N-representability conditions along a potential curve: starting from one C–C π bond and one C–C σ bond of allylamine

We compare three geometries.
A. Allylamine (C₃H₇N, SMILES C=CCN, with its heavy atoms numbered from the left). Bond lengths in Å: C1–C2 1.32; C2–C3 1.50.
B. Allylamine, with its C2–C3 bond stretched from 1.50 to 2.30 Å. Bond lengths in Å: C1–C2 1.32.
C. Allylamine, with its C2–C3 bond stretched from 1.50 to 3.20 Å. Bond lengths in Å: C1–C2 1.32.

We keep 4 electrons in 4 localized RHF/6-31G orbitals, and freeze the other 28. Filled in the mean field: 1 = σ(C2–C3), 2 = π(C1–C2). Empty: 3 = π*(C1–C2), 4 = σ*(C2–C3).

H = Σ h_pq E_pq + ½ Σ (pq|rs)(E_pq E_rs − δ_qr E_ps), where E_pq = a_p†a_q + b_p†b_q, and a and b annihilate up and down electrons. Our bounds are for this finite model, defined by these rounded integrals, with h_pq = h_qp, (pq|rs) = (qp|rs) = (rs|pq) and all others zero. Repulsion integrals under 2 were replaced by their mean field. All energies are in millihartree. H leaves out the nuclear repulsion and the frozen electrons' energy, which change with the geometry, so only the gaps can be compared between geometries. Each integral is given at A/B/C.
h11 = −2164/−1535/−1319, h22 = −1549/−1431/−1373, h33 = −1301/−1183/−1128, h44 = −1169/−1171/−1024, h12 = 10/2/0, h13 = −3/0/0, h14 = −142/−201/−254, h23 = 206/150/133, h24 = −3/0/0, h34 = 1/2/1
(11|11) = 701/496/420, (11|22) = 367/316/296, (11|33) = 401/341/325, (11|44) = 638/473/382, (22|22) = 448/448/449, (22|33) = 463/463/463, (22|44) = 362/300/249, (33|33) = 503/502/502, (33|44) = 398/326/271, (44|44) = 630/499/419
(12|12) = 18/13/14, (13|13) = 23/19/22, (14|14) = 153/153/154, (23|23) = 138/140/139, (24|24) = 12/9/7, (34|34) = 20/14/11
(11|12) = −3/0/0, (11|13) = 3/0/0, (11|14) = 7/26/56, (11|23) = −113/−85/−79, (11|24) = 2/0/0, (22|14) = 74/93/103, (22|23) = 0/5/8, (33|14) = 90/109/122, (33|23) = −9/−7/−11, (44|12) = −2/0/0, (44|13) = 2/0/0, (44|14) = 0/−14/−28, (44|23) = −108/−78/−57
(12|13) = −19/−15/−16, (12|24) = 13/10/9, (12|34) = −17/−12/−11, (13|24) = −15/−12/−10, (13|34) = 20/15/14, (14|23) = −39/−42/−45, (24|34) = −15/−10/−8

We want one set of conditions that bounds the energy E of the lowest singlet well at all three geometries. Which are needed where? The variational 2-RDM (two-electron reduced density matrix) lower bound, or bootstrap, is a semidefinite program. Its unknowns are the one- and two-body moments (expectation values), and it minimizes ⟨H⟩ under conditions that the true state meets. The moments that it finds, the minimizer, need not be those of any state. They can be taken real, and averaged over spin rotations. We start with the sum rules ⟨N⟩ = 4, ⟨E_pq N⟩ = 4⟨E_pq⟩ and ⟨S²⟩ = 0, and with ⟨O†O⟩ ≥ 0 for every O that removes two electrons (the P condition), adds two (Q) or moves one (G). At each step we try further conditions, going on to larger ones, up to a limit, if none gains much. We shortlist them by their results, and from that list keep the cheapest that lowers the largest gap at least half as much as the best.

For orbital 1, say, α1 = a1†a1, β1 = b1†b1, α1′ = 1 − α1, n1 = E11, m1 = 2 − n1, S1 is its spin, and z1, s1 and d1 project on zero, single and double occupation. Numbers are computed in floating point unless they are called proved. Proved bounds are rounded outwards. Unproved energies and gains can be off by 1 in their last digit, as we round them so that they add up. Working uses the printed numbers, an expectation value given without working uses the unrounded moments, and a 0 may be a small number rounded.

The upper bounds come from trial states. Their main configurations are given as the number of electrons in each orbital, with their weights rounded down.
At A, the lowest singlet eigenvector is at −4886.902, with 2200 95.5%, 2020 3.6%, 0202 0.59%, 1111 0.18%, 0022 0.02%.
At B, the lowest singlet eigenvector is at −3816.977, with 2200 90.9%, 0202 4.1%, 2020 3.8%, 1111 0.63%, 0022 0.21%, 1201 0.08%.
At C, the lowest singlet eigenvector is at −3448.007, with 2200 83.3%, 0202 10.2%, 2020 3.5%, 1201 1.1%, 1111 1.0%, 0022 0.51%.

Step 1. P, Q and G leave gaps of 1.504, 2.744 and 3.607.

We look at A. We show a few of the moments, rounded, in units of 10⁻⁴. We mostly pick ones that differ a lot from the trial state's, or that a test below depends on.
moment | meaning | trial state | minimizer
m1m2 | holes in σ(C2–C3) times holes in π(C1–C2) | 29 | 95
m1n3 | holes in σ(C2–C3) times electrons in π*(C1–C2) | 34 | 95
m2n3 | holes in π(C1–C2) times electrons in π*(C1–C2) | 1470 | 1517
m2n4 | holes in π(C1–C2) times electrons in σ*(C2–C3) | 30 | 95
n3n4 | electrons in π*(C1–C2) times electrons in σ*(C2–C3) | 29 | 95
E41² | a pair from σ(C2–C3) to σ*(C2–C3) | −1570 | −1673
E31E42 | electrons from σ(C2–C3) to π*(C1–C2) and from π(C1–C2) to σ*(C2–C3) | 245 | 379
Against the trial state, the minimizer changes the terms of H that move no electrons by +1.80. Among the others, it saves most on moving a pair from σ(C2–C3) to σ*(C2–C3) (−1.58), then two electrons from σ(C2–C3) and π(C1–C2) to π*(C1–C2) and σ*(C2–C3) (−0.80), then a pair from π(C1–C2) to π*(C1–C2) (−0.75).
With K = n3 + n4 electrons excited, ⟨K(K − 1)⟩/⟨K⟩ would be 1 for double excitations alone. It is 1.02 in the trial state and 1.20 in the minimizer, whose excitations come in larger bunches.

To find the numbered tests, we scan thousands of simple inequalities at the minimizer, and pick a few that it breaks, favouring short ones with a large estimated gain.

Erdahl's T2 condition is ⟨O†O + OO†⟩ ≥ 0 for any sum O of products of a creator followed by two annihilators. The three-body terms cancel.
(1) This tests the amplitude for moving two electrons from σ(C2–C3) and π*(C1–C2) to π(C1–C2) and σ*(C2–C3) with the T2 operators u = E12a3, v = E43a3 and w = E21a3, writing (u,v) for ⟨u†v + vu†⟩.
(u,u) = ⟨m2 − ½ m1m2 + ½ m1n3 − ½ m2n3 − 2 S1·S2⟩ = 761 − ½(95) + ½(95) − ½(1517) − 2(−3) = 8.5
(v,v) = ⟨½ n4 + d3 − ½ n3n4⟩ = ½(157) + 378 − ½(95) = 409
(w,w) = ⟨m1 − ½ m1m2 − ½ m1n3 + ½ m2n3 − 2 S1·S2⟩ = 157 − ½(95) − ½(95) + ½(1517) − 2(−3) = 826.5
(u,v) = ⟨½ E21E43⟩ = ½(281) = 140.5
(u,w) = ⟨E21²⟩ = 57
(v,w) = ⟨½ E12E43⟩ = ½(4) = 2
For O = 10u − 3v − w, (O,O) = 100(8.5) + 9(409) + 826.5 − 60(140.5) − 20(57) + 6(2) = −4200.5, which is impossible. The trial state gives 836. Mixing in 4200.5/5036.5 ≈ 83% of the trial state would repair it, so alone it can close at most that much of the gap.

We look at B. The unit is now 10⁻⁵.
moment | meaning | trial state | minimizer
m1n4 | holes in σ(C2–C3) times electrons in σ*(C2–C3) | 18346 | 19705
n3n4 | electrons in π*(C1–C2) times electrons in σ*(C2–C3) | 1512 | 3715
S1·S2 | spin correlation of σ(C2–C3) and π(C1–C2) | −471 | −34
S3·S4 | spin correlation of π*(C1–C2) and σ*(C2–C3) | −471 | −34
E32² | a pair from π(C1–C2) to π*(C1–C2) | −39582 | −41273
Against the trial state, the minimizer changes the terms of H that move no electrons by +3.37. Among the others, it saves most on moving a pair from π(C1–C2) to π*(C1–C2) (−2.37), then a pair from σ(C2–C3) to σ*(C2–C3) (−2.21), then two electrons from σ(C2–C3) and π(C1–C2) to π*(C1–C2) and σ*(C2–C3) (−1.29).
⟨K(K − 1)⟩/⟨K⟩ is 1.38, against 1.09 in the trial state.

(2) This tests the amplitude for moving two electrons from σ(C2–C3) and π*(C1–C2) to π(C1–C2) and σ*(C2–C3) with the T2 operators u = a3†a1a4 and v = b2†a1b1.
(u,u) = ⟨α1α3′α4 + α1′α3α4′⟩ = ⟨½ n4 + ¼ m1n3 − ¼ m1n4 − ¼ n3n4 − ⅓ S1·S3 + ⅓ S1·S4 − ⅓ S3·S4⟩ = ½(9920) + ¼(3716) − ¼(19705) − ¼(3715) − ⅓(34) + ⅓(−101) − ⅓(−34) ≈ 0.3
(v,v) = ⟨α1β1β2′ + α1′β1′β2⟩ = ⟨½ m2 + z1 − ½ m1m2⟩ = ½(9346) + 4893 − ½(3715) = 7708.5
(u,v) = ⟨a4†b2†b1a3⟩ = ⟨⅓ E21E43 + ⅙ E41E23⟩ = ⅓(7760) + ⅙(−4141) = 1896.5
For O = 5u − v, (O,O) = 25(0.3) + 7708.5 − 10(1896.5) = −11249, which is impossible. The trial state gives 508.

We look at C.
moment | meaning | trial state | minimizer
d3 | π*(C1–C2) doubly occupied | 4129 | 4916
S1·S2 | spin correlation of σ(C2–C3) and π(C1–C2) | −783 | −79
S3·S4 | spin correlation of π*(C1–C2) and σ*(C2–C3) | −783 | −79
E32² | a pair from π(C1–C2) to π*(C1–C2) | −39428 | −42025
E21E43 | electrons from σ(C2–C3) to π(C1–C2) and from π*(C1–C2) to σ*(C2–C3) | 10046 | 11778
Against the trial state, the minimizer changes the terms of H that move no electrons by +4.02. Among the others, it saves most on moving a pair from π(C1–C2) to π*(C1–C2) (−3.61), then two electrons from σ(C2–C3) and π(C1–C2) to π*(C1–C2) and σ*(C2–C3) (−2.06), then a pair from σ(C2–C3) to σ*(C2–C3) (−2.04).
⟨K(K − 1)⟩/⟨K⟩ is 1.30, against 1.10 in the trial state.

(3) This tests the amplitude for moving two electrons from σ(C2–C3) and π*(C1–C2) to π(C1–C2) and σ*(C2–C3) with the T2 operators u = b3†a2a3 and v = b4†a1a3.
(u,u) = ⟨α2α3β3′ + α2′α3′β3⟩ = ⟨½ n3 − d3 + ⅔ S2·S3⟩ = ½(10010) − 4916 + ⅔(−129) = 3
(v,v) = ⟨α1α3β4′ + α1′α3′β4⟩ = ⟨½ n3 − ¼ m1n3 + ¼ m1n4 − ¼ n3n4 + ⅓ S1·S3 + ⅓ S1·S4 + ⅓ S3·S4⟩ = ½(10010) − ¼(5941) + ¼(47046) − ¼(5926) + ⅓(75) + ⅓(−932) + ⅓(−79) ≈ 13488
(u,v) = ⟨−a2†b4†b3a1⟩ = ⟨−⅓ E21E43 − ⅙ E41E23⟩ = −⅓(11778) − ⅙(−6134) ≈ −2904
For O = 6u + v, (O,O) = 36(3) + 13488 + 12(−2904) = −21252, which is impossible. The trial state gives 1459.

(4) This tests the amplitude for moving two electrons from σ(C2–C3) and π*(C1–C2) to π(C1–C2) and σ*(C2–C3) with the T2 operators u = E21a4, v = E34a1 and w = E34a4.
(u,u) = ⟨m1 − ½ m1m2 − ½ m1n4 + ½ m2n4 − 2 S1·S2⟩ = 783
(v,v) = ⟨n4 + ½ m1n3 − ½ m1n4 − ½ n3n4 − 2 S3·S4⟩ = 788
(w,w) = ⟨½ n3 + d4 − ½ n3n4⟩ = 13486
(u,v) = ⟨−½ E31E12 − ½ E42E34⟩ = −1
(u,w) = ⟨½ E21E43⟩ = 5889
(v,w) = ⟨½ E41n4 − ½ E41n3 − ½ E31E43⟩ = 3262
For O = 2u + v − w, (O,O) = 4(783) + 788 + 13486 + 4(−1) − 4(5889) − 2(3262) = −12678, which is impossible. The trial state gives 1222.

T1 is like T2, but for products of three annihilators. Braces limit O to some orbitals. Three sets in braces give the orbitals for each of O's three factors. Doublet or quartet limits O to that spin. We can ask that a few orbitals have a positive reduced density matrix, with only the electron numbers and spins that the other orbitals can complete. Its higher moments are new unknowns, shared with any other condition on those orbitals.
A condition's cost is its number of Lagrange multipliers: one for an equation or inequality, and r(r + 1)/2 for each spin block with r rows, which makes 424 for P, Q and G. Its gain is the rise in the bound when we add it and solve again.
To search for good orbitals for a type of condition, we estimate the gains of many choices at one geometry, solve with up to three of the most promising, and list the best at that geometry. Other candidates may just take the orbitals of a numbered test. In all we solve with 19 conditions, and list 10.
condition | cost | gain at A | gain at B | gain at C | largest gap
(1) alone | 1 | 0.795 | 1.181 | 0.744 | 2.863
(2) alone | 1 | 0.245 | 1.262 | 1.174 | 2.433
(4) alone | 1 | 0.105 | 1.624 | 1.992 | 1.615
(2) with any coefficients | 3 | 0.500 | 1.272 | 1.179 | 2.428
T1 on {1}{4}{2,3} | 13 | 0.059 | 0.223 | 0.645 | 2.962
density matrix of {1,3} | 15 | 0.049 | 0.014 | 0.020 | 3.587
(1) for every choice of orbitals | 24 | 0.833 | 1.364 | 1.149 | 2.458
(3) for every choice of orbitals | 24 | 0.530 | 1.463 | 1.605 | 2.002
T1 on {1,3,4} | 37 | 0.316 | 0.454 | 0.689 | 2.918
quartet T2 on {1,2,3}†{1,4}{3,4} | 45 | 0.831 | 2.122 | 2.422 | 1.185
We keep (4) alone, and the gaps become 1.399, 1.120 and 1.615.

Step 2. The largest gap is at C. The unit is now 10⁻⁴.
moment | meaning | trial state | minimizer
d3 | π*(C1–C2) doubly occupied | 413 | 426
S1·S3 | spin correlation of σ(C2–C3) and π*(C1–C2) | 1 | 38
S2·S3 | spin correlation of π(C1–C2) and π*(C1–C2) | −9 | −30
E41E32 | electrons from σ(C2–C3) to σ*(C2–C3) and from π(C1–C2) to π*(C1–C2) | 966 | 1387
E42E43 | electrons from π(C1–C2) to σ*(C2–C3) and from π*(C1–C2) to σ*(C2–C3) | 5 | 74

(5) W = S3·S4 − S1·S3 vanishes unless π*(C1–C2) has an unpaired electron. If only orbital 4 has one too, W ≥ −¾, and if only 1 has, W ≥ −¼. If both have, W is 0 in the quartet and ±½√3 in the doublets. So, rounding down, W ≥ −⅞ s3.
⟨⅞ s3 + S3·S4 − S1·S3⟩ = ⅞(92) + (−76) − 38 = −33.5, which is impossible. The trial state gives 21.8. So alone it can close at most 33.5/55.3 ≈ 61% of the gap.

(6) This tests the amplitude for moving two electrons from π(C1–C2) and π*(C1–C2) to σ*(C2–C3) with the T2 operators u = b3†a3a4 and v = b4†a2a3.
(u,u) = ⟨α3β3′α4 + α3′β3α4′⟩ = ⟨½ n3 − d3 + ⅔ S3·S4⟩ = ½(944) − 426 + ⅔(−76) ≈ −4.7, which is already impossible
(v,v) = ⟨α2α3β4′ + α2′α3′β4⟩ = ⟨½ n3 − ¼ m2n3 + ¼ m2n4 − ¼ n3n4 + ⅓ S2·S3 + ⅓ S2·S4 + ⅓ S3·S4⟩ = ½(944) − ¼(1765) + ¼(451) − ¼(385) + ⅓(−30) + ⅓(14) + ⅓(−76) ≈ 16.6
(u,v) = ⟨a4†b4†b3a2⟩ = ⟨½ E42E43⟩ = ½(74) = 37
For O = u − v, (O,O) = −4.7 + 16.6 − 2(37) ≈ −62, which is impossible. The trial state gives 2.2.

T2′ extends T2 by letting each of its two squares add its own single annihilators, on any of the same orbitals, to O.
We solve with 28 conditions, and list 12. From a long list like this one we also drop some at random, but never the best of all at that geometry.
condition | cost | gain at A | gain at B | gain at C | largest gap
(5) alone | 1 | 0.076 | 0.007 | 0.071 | 1.544
(6) alone | 1 | 0.003 | 0.011 | 0.213 | 1.402
quartet T1 | 10 | 0.000 | 0.000 | 0.000 | 1.615
density matrix of {3,4} | 15 | 0.009 | 0.000 | 0.020 | 1.595
quartet T2 on {3,4}†{2,4}{3,4} | 21 | 0.123 | 0.068 | 0.239 | 1.376
(6) for every choice of orbitals | 24 | 0.007 | 0.017 | 0.213 | 1.402
(5) for every choice of orbitals | 24 | 0.091 | 0.017 | 0.071 | 1.544
T1 on {1,3,4} | 37 | 0.418 | 0.282 | 0.538 | 1.077
T2′ on {1}†{3}{2,3} | 46 | 0.098 | 0.000 | 0.003 | 1.612
T2′ on {2,3}†{3}{4} | 58 | 0.013 | 0.002 | 0.068 | 1.547
T2′ on {1,4}†{2,3}{2,3} | 139 | 0.934 | 0.296 | 0.433 | 1.182
T2 on {1,2,3,4}†{3}{1,2} | 172 | 0.737 | 0.456 | 0.403 | 1.212
We keep T1 on {1,3,4}, and the gaps become 0.981, 0.838 and 1.077.

Step 3. The largest gap is at C.
moment | meaning | trial state | minimizer
z2 | π(C1–C2) empty | 411 | 422
S2·S3 | spin correlation of π(C1–C2) and π*(C1–C2) | −9 | −20
S2·S4 | spin correlation of π(C1–C2) and σ*(C2–C3) | 1 | 14
E21E43 | electrons from σ(C2–C3) to π(C1–C2) and from π*(C1–C2) to σ*(C2–C3) | 1005 | 1126
E41E32 | electrons from σ(C2–C3) to σ*(C2–C3) and from π(C1–C2) to π*(C1–C2) | 966 | 1239

(7) This tests the amplitude for moving two electrons from σ(C2–C3) and π*(C1–C2) to π(C1–C2) and σ*(C2–C3) with the T2 operators u = b2†a2a3, v = b1†a2a4 and w = b4†a2a4.
(u,u) = ⟨α2β2′α3 + α2′β2α3′⟩ = ⟨½ m2 − z2 + ⅔ S2·S3⟩ = 46
(v,v) = ⟨β1′α2α4 + β1α2′α4′⟩ = ⟨½ m2 − ¼ m1m2 + ¼ m1n4 − ¼ m2n4 + ⅓ S1·S2 + ⅓ S1·S4 + ⅓ S2·S4⟩ = 1414
(w,w) = ⟨α2α4β4′ + α2′α4′β4⟩ = ⟨½ n4 − d4 + ⅔ S2·S4⟩ = 126
(u,v) = ⟨−a4†b2†b1a3⟩ = ⟨−⅓ E21E43 − ⅙ E41E23⟩ = −275
(u,w) = ⟨−a3†b4†b2a4⟩ = ⟨−⅙ E32n4 − ⅓ E42E34⟩ = 50
(v,w) = ⟨b4†b1α2′ − b4†b1α4⟩ = ⟨−½ E41n4 + ⅓ E41m2 − ⅙ E42E21⟩ = −320
For O = 13u + 3v + 2w, (O,O) = 169(46) + 9(1414) + 4(126) + 78(−275) + 52(50) + 12(−320) = −1686, which is impossible. The trial state gives 478.

We solve with 12 conditions, and list 6.
condition | cost | gain at A | gain at B | gain at C | largest gap
quartet T1 | 10 | 0.000 | 0.000 | 0.000 | 1.077
(7) for every choice of orbitals | 24 | 0.074 | 0.081 | 0.067 | 1.010
T1 on {1,2,4} | 37 | 0.033 | 0.039 | 0.055 | 1.022
density matrix of {1,3,4} | 78 | 0.386 | 0.080 | 0.234 | 0.843
density matrix of {1,2,3} | 78 | 0.259 | 0.083 | 0.154 | 0.923
quartet T2 on {1,4}†{1,3,4}{2,3,4} | 78 | 0.843 | 0.428 | 0.472 | 0.605
We keep quartet T2 on {1,4}†{1,3,4}{2,3,4}, and the gaps become 0.138, 0.410 and 0.605.

Step 4. The largest gap is at C.
moment | meaning | trial state | minimizer
m1m2 | holes in σ(C2–C3) times holes in π(C1–C2) | 333 | 238
m1n3 | holes in σ(C2–C3) times electrons in π*(C1–C2) | 341 | 245
m2n3 | holes in π(C1–C2) times electrons in π*(C1–C2) | 1759 | 1790
m2n4 | holes in π(C1–C2) times electrons in σ*(C2–C3) | 333 | 240
E41E32 | electrons from σ(C2–C3) to σ*(C2–C3) and from π(C1–C2) to π*(C1–C2) | 966 | 1108

(8) This tests the amplitude for moving an electron from σ(C2–C3) to σ*(C2–C3) with the T2 operators u = E42a3, v = E13a2 and w = E43a2.
(u,u) = ⟨n3 − ½ m2n3 + ½ m2n4 − ½ n3n4 − 2 S2·S4⟩ = 52
(v,v) = ⟨m2 − ½ m1m2 + ½ m1n3 − ½ m2n3 − 2 S1·S3⟩ = 52
(w,w) = ⟨n3 − ½ m2n3 + ½ m2n4 − ½ n3n4 − 2 S3·S4⟩ = 234
(u,v) = ⟨−½ E42E21 − ½ E31E43⟩ = 0
(u,w) = ⟨−½ n3 + ¼ m2n3 − ¼ m2n4 + ¼ n3n4 − S2·S3 + S2·S4 + S3·S4⟩ = −100
(v,w) = ⟨½ E41m2 + E31E43⟩ = −68
For O = 2u + v + w, (O,O) = 4(52) + 52 + 234 + 4(0) + 4(−100) + 2(−68) = −42, which is impossible. The trial state gives 22.9.

(9) This tests the amplitude for moving two electrons from π(C1–C2) and π*(C1–C2) to σ(C2–C3) and σ*(C2–C3) with the T2 operators u = b4†a2a3 and v = b3†a1a3.
(u,u) = ⟨α2α3β4′ + α2′α3′β4⟩ = ⟨½ n3 − ¼ m2n3 + ¼ m2n4 − ¼ n3n4 + ⅓ S2·S3 + ⅓ S2·S4 + ⅓ S3·S4⟩ = ½(958) − ¼(1790) + ¼(240) − ¼(238) + ⅓(−11) + ⅓(6) + ⅓(−85) = 2
(v,v) = ⟨α1α3β3′ + α1′α3′β3⟩ = ⟨½ n3 − d3 + ⅔ S1·S3⟩ = ½(958) − 419 + ⅔(6) = 64
(u,v) = ⟨−a1†b4†b3a2⟩ = ⟨−⅓ E12E43 − ⅙ E42E13⟩ = −⅓(63) − ⅙(0) = −21
For O = 4u + v, (O,O) = 16(2) + 64 + 8(−21) = −72, which is impossible. The trial state gives 17.9.

We solve with 14 conditions, and list 9.
condition | cost | gain at A | gain at B | gain at C | largest gap
(9) with any coefficients | 3 | 0.013 | 0.038 | 0.026 | 0.579
(8) with any coefficients | 6 | 0.000 | 0.001 | 0.011 | 0.594
quartet T1 | 10 | 0.000 | 0.000 | 0.000 | 0.605
T2 on {1,4}†{2}{3} | 13 | 0.000 | 0.002 | 0.011 | 0.594
density matrix of {1,4} | 15 | 0.000 | 0.000 | 0.003 | 0.602
T2 on {3,4}†{3}{1,2} | 46 | 0.014 | 0.038 | 0.026 | 0.579
quartet T2 on {1,2,3,4}†{2,4}{3,4} | 78 | 0.068 | 0.120 | 0.097 | 0.508
T1 on {1,3,4}{2,3,4}{2,3,4} | 163 | 0.088 | 0.146 | 0.296 | 0.309
quartet T2 on {2,3,4}†{1,2,4}{2,3,4} | 171 | 0.088 | 0.146 | 0.296 | 0.309
We keep T1 on {1,3,4}{2,3,4}{2,3,4}, and the gaps become 0.050, 0.264 and 0.309.

The non-parallelity error, the largest gap less the smallest, has gone from 2.103 to 0.259. For comparison, P, Q and G would leave 0.043, 0.247 and 0.287 with all of T1 at a cost of 220, or 0.002, 0.074 and 0.089 with all of T2′ at a cost of 2928.

For the conditions that we kept, the Lagrange multipliers write H as a constant plus terms with nonnegative expectation values (a sum-of-squares certificate, too long to print). Rounding them and the trial states, checking in exact arithmetic and rounding the result outwards proves −4886.953 ≤ E(A) ≤ −4886.901, −3817.242 ≤ E(B) ≤ −3816.976 and −3448.317 ≤ E(C) ≤ −3448.007.
Evaluating the certificate in the trial state shows where the remaining gap at C is, rounded so as to add up: 0.155 in P, 0.016 in Q, 0.121 in G, 0.002 in T1 on {1,3,4}, 0.006 in quartet T2 on {1,4}†{1,3,4}{2,3,4} and 0.009 in T1 on {1,3,4}{2,3,4}{2,3,4}. The other condition has under 0.001.